Local-energy lower bounds in the Pᵉ sector of (p̄, μ⁻, ⁴He)

Particle 1 is an antiproton of mass 8.88, 2 is a muon of mass 1, and 3 is a ⁴He nucleus of mass 35.28, idealized as nonrelativistic point charges in continuous space. With ħ, e and the muon's mass set to 1,
H = p₁²/17.76 + p₂²/2 + p₃²/70.56 − 2/r₁ − 2/r₂ + 1/r₁₂,
where r₁ and r₂ are measured from particle 3 and p₃ = −p₁ − p₂.
The Pᵉ sector has L = 1 and even parity. It has no s orbitals, so its continuum starts at E∞ = −3.54717391…, the 2p energy of (p̄, ⁴He), whose reduced mass is about 7.094. Bound the bottom E₁ of its spectrum from below without knowing any higher level, with gaps relative to the binding energy B = E∞ − E₁.

Bounds and the final range are rounded outwards (lower ends down, upper ends up). Gaps come from the printed numbers.

Barta's inequality. Every function of the sector with L_z = 1 is A times a function of r₁, r₂, r₁₂, with wⱼ = xⱼ + iyⱼ and A = w₁z₂ − z₁w₂. Take φ = N exp(−S) with N = A, which needn't be normalizable. Writing ψ = φf gives ⟨H⟩ = ∫ |φ|² Σᵢ|∇ᵢf|²/(2mᵢ) + ⟨Hφ/φ⟩, so E₁ is at least the infimum of the local energy Hφ/φ = V + Σᵢ(ΔᵢS − |∇ᵢS|² + 2∇ᵢS·∇ᵢN/N)/(2mᵢ), as the kinetic energy annihilates N. The poles of the potential V cancel if S's slope in each distance is exactly that pair's reduced mass times its attraction, divided by 1 plus the order of N's zero where that pair meets, here 7.0943478 × 2/2, (882/907) × 2/2 and −(222/247) × 1/2. That gives S₀ ≈ 7.09435r₁ + 0.972437r₂ − 0.449393r₁₂ and, with θᵢ the angle at particle i,
Hφ/φ ≈ −4.146 + 0.359 cos θ₁ + 0.437 cos θ₂ − 0.196 cos θ₃.
This is least on a straight line, since a stationary triangle would need all three cosines' coefficients to share a strict sign. With particle 1, 2 or 3 in the middle it is −4.264, −4.420 or −3.154, so E₁ ≥ −4.42. Dropping the repulsion and p₃² gives −4.94, which is worse. From above, 111 Hylleraas terms give E₁ ≤ −3.67031, which sets the scale B ≈ 0.1231.

Cubic corrections. Take S = S₀ + P/(ℓ² + r₁² + r₂²) with ℓ = 0.8, where the cubic P leaves those slopes unchanged wherever two particles meet. Hφ/φ is concave in P, so the best P solves a convex problem. Its terms were dropped one at a time, always the one least missed on a sample of triangles. The table admits them in the reverse order, and gives the best bound so far:
term added | E₁ ≥ | gap/B
r₂² | −4.42 | 6.1
r₁³ | −4.42 | 6.1
r₂(r₁² − r₁₂²) | −4.199 | 4.3
r₂³ | −3.839 | 1.4
[r₁r₂(r₁ + r₂ − r₁₂) + r₁₂(r₁² + r₂²)/2] | −3.839 | 1.4
r₁(r₂² − r₁₂²) | −3.835 | 1.3
r₁₂³ | −3.7375 | 0.55
r₁² | −3.7059 | 0.29
r₁₂(r₁² − r₂²) | −3.7036 | 0.27
r₁₂² | −3.7019 | 0.26
With all the terms, ℓ = 0.3 gives −3.715, ℓ = 2 gives −3.7218, ℓ = 4 gives −3.7591 and ℓ = 9 gives −3.859.

Certificates. Clearing denominators turns Hφ/φ − E into a polynomial of degree 11, and its Bernstein coefficients are checked to be nonnegative on boxes of size and shape that cover all triangles, however large. With P's coefficients rounded, which can cost a little,
P = 0.2r₂² − 0.72r₁³ − 0.3r₂³ − 0.34r₂(r₁² − r₁₂²) proves E₁ ≥ −3.842;
P = 0.8227r₁² + 0.3925r₂² − 1.315r₁³ − 0.5443r₂³ − 0.3369r₁₂³ − 0.3526r₁(r₂² − r₁₂²) − 0.6667r₂(r₁² − r₁₂²) + 0.4823[r₁r₂(r₁ + r₂ − r₁₂) + r₁₂(r₁² + r₂²)/2] proves E₁ ≥ −3.7059. On a few triangles, the local energy of S₀ compares as follows with that for the last P, whose three parts use the unrounded slopes:
r₁, r₂, r₁₂ | Hφ/φ for S₀ | S's three slopes | V | terms linear in S | quadratic term | Hφ/φ
0.3, 0.6, 0.3 | −4.263 | 7.14, 0.877, −0.235 | −6.667 | 7.945 | −4.177 | −2.899
0.3, 0.6, 0.9 | −3.154 | 7.22, 1.26, −0.345 | −8.889 | 10.082 | −3.579 | −2.386
0.3, 1.5, 1.8 | −3.154 | 7.12, 0.773, −0.0958 | −7.444444 | 7.502002 | −3.581114 | −3.523556
0.6, 0.3, 0.3 | −4.419 | 6.66, 1.02, −0.286 | −6.6667 | 7.8392 | −3.9827 | −2.8102
0.9, 1.2, 1.5 | −3.581 | 6.47, 0.914, −0.0688 | −3.222 | 3.173 | −3.302 | −3.351
1.2, 1.5, 0.3 | −4.263 | 6.40, 0.781, −0.268 | 0.333 | 0.643 | −3.367 | −2.391
1.5, 0.6, 1.2 | −4.077 | 5.85, 1.21, −0.151 | −3.8333 | 4.8377 | −3.2790 | −2.2746
1.8, 2.4, 3 | −3.581 | 6.19, 0.911, 0.00694 | −1.611 | 1.545 | −3.137 | −3.203

What holds the cubic bound down at ℓ = 0.8. The dual optimum (uncertified) is a distribution over the triangles where Hφ/φ is least. Each row merges nearby triangles and shows the heaviest:
weight | r₁, r₂, r₁₂
49% | 0.41, 2.02, 2.16
26% | infinitely large, as 0.01 : 1.00 : 1.00
15% | ≈ 0, 2.16, 2.16 (flat)
6% | infinitely large, as 1.00 : 1.00 : ≈ 0 (flat)
2% | infinitely large, as 1.00 : 0.82 : 0.18 (flat)
2% | all others

Higher degrees. Take S = S₀ + P/(ℓ² + r₁² + r₂²)ⁿ, with P of degree 2n + 1 and ℓ from a coarse scan:
n | coefficients | ℓ | E₁ ≥ | gap/B | seconds
1 | 10 | 0.8 | −3.7019 | 0.26 | 3
2 | 40 | 4 | −3.67991 | 0.078 | 30
3 | 98 | 4 | −3.67213 | 0.015 | 200
So −3.67213 ≤ E₁ ≤ −3.67031. The binding energy lies between 0.12313 and 0.12496.